Bounds on the spin states of ions of spin 1/2 and 1 joined by a ligand at 120°

The cluster has five orbitals and seven electrons, with model parameters in eV:
- ion A: orbital d₁ at ε = −1; U = 6
- ligand L: orbitals x and y at ε = −8; U = 4, J = 0.8
- ion B: orbitals d₁ and d₂ at ε = −5; U = 6, J = 1
Each atom has Σ εᵢnᵢ + U Σ nᵢ↑nᵢ↓, plus Kanamori's (U − 5J/2)nᵢnⱼ − 2J Sᵢ·Sⱼ + J(c†ᵢ↑c†ᵢ↓cⱼ↓cⱼ↑ + h.c.) for each pair of its orbitals. The hopping −t Σσ (c†ᵢσ cⱼσ + h.c.) has t = 0.87 for A(d₁)–L(x); t = −0.87 for B(d₁)–L(x); t = 0.5 for A(d₁)–L(y) and B(d₁)–L(y).

E(S) is this finite model's lowest energy with total spin S, measured from −24 eV, the rounded minimum without hopping. Which spin is lowest, and how much of the Hilbert space does a proof need?

Bounds are rounded outwards (lower ones down, upper ones up, after a tiny safety margin that can shift even round values). Unless stated otherwise, differences and percentages come from the printed numbers.

Write n(s) for an atom with n electrons and spin s. The atomic multiplets used below are
- A: 0(0) at 0; 1(1/2) at −1; 2(0) at 4
- L: 2(1) at −14.4; 2(0) at −12.8 and −11.2; 3(1/2) at −16; 4(0) at −16
- B: 1(1/2) at −5; 2(1) at −7; 2(0) at −5; 3(1/2) at −2

Sort the states of spin S into classes by the multiplet on each atom. If a state's parts have lengths xₖ, then ⟨H⟩ ≥ Σ fₖxₖ² − 2Σ τₖₗxₖxₗ, where fₖ is class k's atomic energy and τₖₗ, for l < k, is the norm of the hopping between two classes. So this comparison matrix's lowest eigenvalue bounds E(S) from below. H also conserves the parity of the electron count in each of {A(d₁), L(x), L(y), B(d₁)} and B(d₂), so each parity sector can have its own matrix, and E(S) is at least the least of their bounds. Numerically a lowest state lies in (even, odd) for S = 1/2 and 3/2. There the matrix has 10 classes for S = 1/2 and four classes for S = 3/2.

class | A L B | f | τ to earlier rows, S = 1/2 | τ to earlier rows, S = 3/2 | x² at the bound, S = 1/2 | true weight
1 | 1(1/2) 4(0) 2(1) | 0 | – | – | 0.897 | 0.928
2 | 1(1/2) 4(0) 2(0) | 2 | – | no such state | 0.010 | <10⁻⁵
3 | 1(1/2) 3(1/2) 3(1/2) | 5 | 1.00 to 1, 1.00 to 2 | 1.00 to 1 | 0.049 | 0.035
4 | 2(0) 3(1/2) 2(1) | 5 | 1.00 to 1 | 1.00 to 1 | 0.038 | 0.035
5 | 0(0) 4(0) 3(1/2) | 6 | 1.42 to 3 | no such state | 0.002 | 0.0004
6 | 2(0) 3(1/2) 2(0) | 7 | 1.00 to 2 | no such state | 0.0006 | 0.00001
7 | 2(0) 4(0) 1(1/2) | 7 | 1.23 to 4, 0.710 to 6 | no such state | 0.001 | 0.0003
8 | 2(0) 2(1) 3(1/2) | 11.6 | 1.00 to 3, 0.502 to 4, 0.869 to 6 | 1.00 to 3, 1.00 to 4 | 0.0008 | 0.0002
9 | 2(0) 2(0) 3(1/2) | 13.2 | 1.00 to 3, 0.869 to 4, 0.502 to 6 | no such state | 0.0009 | 0.0006
10 | 2(0) 2(0) 3(1/2) | 14.8 | 1.00 to 3, 0.869 to 4, 0.502 to 6 | no such state | 0.0007 | 0.0001

With their entries unrounded, the matrices' lowest eigenvalues are at least −0.4404 and −0.3860. Next, keep all states below a cut in f. Alone they give an upper bound. Keeping their coupling to the rest, whose own block is replaced by floors from its comparison matrix, gives a lower bound. For S = 1/2 the cuts keep 1, 3, 14, 24 and 35 of 40 states. The last row is a verified diagonalization, and the others took 0.09 s in all.

method | E(1/2) | E(3/2)
classes by charge alone | ≥ −0.6158 | ≥ −0.3883
classes by multiplet | ≥ −0.4653 | ≥ −0.3883
classes by multiplet and parity | ≥ −0.4404 | ≥ −0.3860
cut at 1 eV | [−0.441, 0.001] | [−0.386, 0.001]
cut at 3 eV | [−0.441, 0.001] | [−0.386, 0.001]
cut at 6 eV | [−0.3908, −0.3746] | [−0.3831, −0.3746]
cut at 10 eV | [−0.3902, −0.3785] | [−0.3831, −0.3746]
cut at 16 eV | [−0.3902, −0.3901] | [−0.3831, −0.3830]
all states | [−0.39020, −0.39019] | [−0.38310, −0.38309]

For S = 1/2 the multiplet bound in the sector shown misses the last row's upper end by 0.05021 eV, or 13% of |E(1/2)|, which measures the gain from hopping. Making the true state's couplings between classes all negative accounts for <0.1% of the unrounded slack; that part is interference around loops of classes. The ground state is a doublet, and the quartet is 7.09 to 7.11 meV higher. Given its upper bound, the rows down to classes by charge alone already exclude the other spin shown.

With every hopping scaled, the bound by multiplet and parity and a numerical eigenvector give these brackets.

factor | E(1/2) | E(3/2) | width/|E(1/2)|
0.25 | [−0.02533, −0.02511] | [−0.02511, −0.02508] | 0.88%
0.5 | [−0.1031, −0.0998] | [−0.09957, −0.09935] | 3.3%
1.5 | [−1.077, −0.848] | [−0.830, −0.817] | 27%
2 | [−2.026, −1.448] | [−1.395, −1.367] | 40%